Consistent marginals for a spin-(½, 1) Heisenberg strip with two sites and two triangles per cell

Each cell n ∈ ℤ has spins aₙ and bₙ of lengths ½ and 1 (ħ = 1), and

H = Σₙ [aₙ·bₙ + aₙ·aₙ₊₁ + aₙ·bₙ₊₁ + bₙ·aₙ₊₁].

Bound the ground-state energy per cell, e, by requiring a cluster's density matrix to look translation invariant.

Gaps and percentages come from the printed, rounded numbers, unless stated otherwise.

On the consecutive sites b₁, a₂, b₂, a₃, b₃ (written b₁…b₃), sharing each term equally among its copies gives

K = (1/2) (a₂·b₂ + a₃·b₃ + b₁·a₂ + b₂·a₃) + a₂·a₃ + a₂·b₃,

whose translates add up to H. The lowest sectors of K begin at −1.5 for total spin 0 (4 multiplets), −1.673 for 1 (9) and −1.894 for 2 (8). So e ≥ −1.894 (bounds are verified and rounded outwards). Averaged over translations, the true state has the same reduced density matrix (marginal) on b₁a₂b₂ and b₂a₃b₃, and minimizing ⟨K⟩ under that condition raises the bound to −1.777. To see what matters, each row below requires one more operator to have the same mean on all its copies in the cluster. Each was picked for its gain and simplicity, from up to 13 tried at that step.

operator | copies' means in the previous optimal density matrix | e ≥ | part of the full gain so far | lost if only this row is dropped (from unrounded values)
{bₙ·bₙ₊₁, bₙ₊₁·aₙ₊₁} (anticommutator) | −0.94, −1.44 | −1.808 | 74% | 0.6%
aₙ·bₙ | −0.43, −0.72 | −1.788 | 91% | 5%
{aₙ₊₁·bₙ, bₙ·bₙ₊₁} (anticommutator) | −1.14, −1.29 | −1.782 | 96% | 0.6%
bₙ·bₙ₊₁ | 0.942, 0.987 | −1.781 | 97% | 4%
bₙ·aₙ₊₁ | −0.646, −0.677 | −1.777 | 100% | 3%

The multipliers of these conditions add terms that cancel between translates. Rounded, they give the certificate

K′ = 0.71 a₂·b₂ + 0.29 a₃·b₃ + a₂·a₃ + a₂·b₃ + 0.7 b₁·a₂ + 0.3 b₂·a₃ + 0.04 {b₁·b₂, b₂·a₂} − 0.04 {b₂·b₃, b₃·a₃} + 0.04 {a₂·b₁, b₁·b₂} − 0.04 {a₃·b₂, b₂·b₃} − 0.26 b₁·b₂ + 0.26 b₂·b₃.

The lowest sectors of K′ begin at −1.7801 for total spin 1, −1.7798 for 2 and −1.767 for 3. So e ≥ −1.781. The last row's −1.777 uses the multipliers before rounding, in a separate certificate.

Matrix-product states of bond dimension χ give e ≤ −1.582 (χ = 2), −1.7271 (χ = 4), −1.7292 (χ = 8) and −1.7298 (χ = 16 to 32). The best product state found has −1.2500, so the correlation energy is about 0.4798. The table's three lower bounds impose no condition, equal means for the terms of H, and equal marginals. The gap from the third to −1.7298 is given relative to the correlation energy.

best cluster tried of each length | states | no condition | terms of H | marginals | gap | time
a₁…b₂ | 36 | −2.156 | −2.156 | −2.156 | 89% | 0.4 s
b₁…b₃ | 108 | −1.894 | −1.794 | −1.777 | 9.8% | 0.09 s
a₁…b₃ | 216 | −1.915 | −1.772 | −1.772 | 8.8% | 0.1 s
a₁…a₄ | 432 | −1.946 | −1.772 | −1.765 | 7.3% | 0.1 s
a₁…b₄ | 1296 | −1.850 | −1.759 | −1.751 | 4.4% | 0.3 s
b₁…b₅ | 3888 | −1.801 | −1.754 | −1.7336 | 0.79% | 5 s

Hence −1.7336 ≤ e ≤ −1.7298. The lower bound comes from the marginals on b₁…b₅, by a separate certificate that is not printed. On b₁…b₅, operators outside H close 84% of the gap left at −1.754.

uncertified mean | optimum on 5 spins | on 9 | trial state
aₙ·bₙ | −0.578 | −0.628 | −0.631
aₙ·aₙ₊₁ | 0.183 | 0.207 | 0.203
aₙ·bₙ₊₁ | −0.738 | −0.656 | −0.651
bₙ·aₙ₊₁ | −0.644 | −0.656 | −0.651
{bₙ·bₙ₊₁, bₙ₊₁·aₙ₊₁} | −1.207 | −1.228 | −1.221
{aₙ₊₁·bₙ, bₙ·bₙ₊₁} | −1.203 | −1.220 | −1.212
bₙ·bₙ₊₁ | 0.967 | 0.911 | 0.905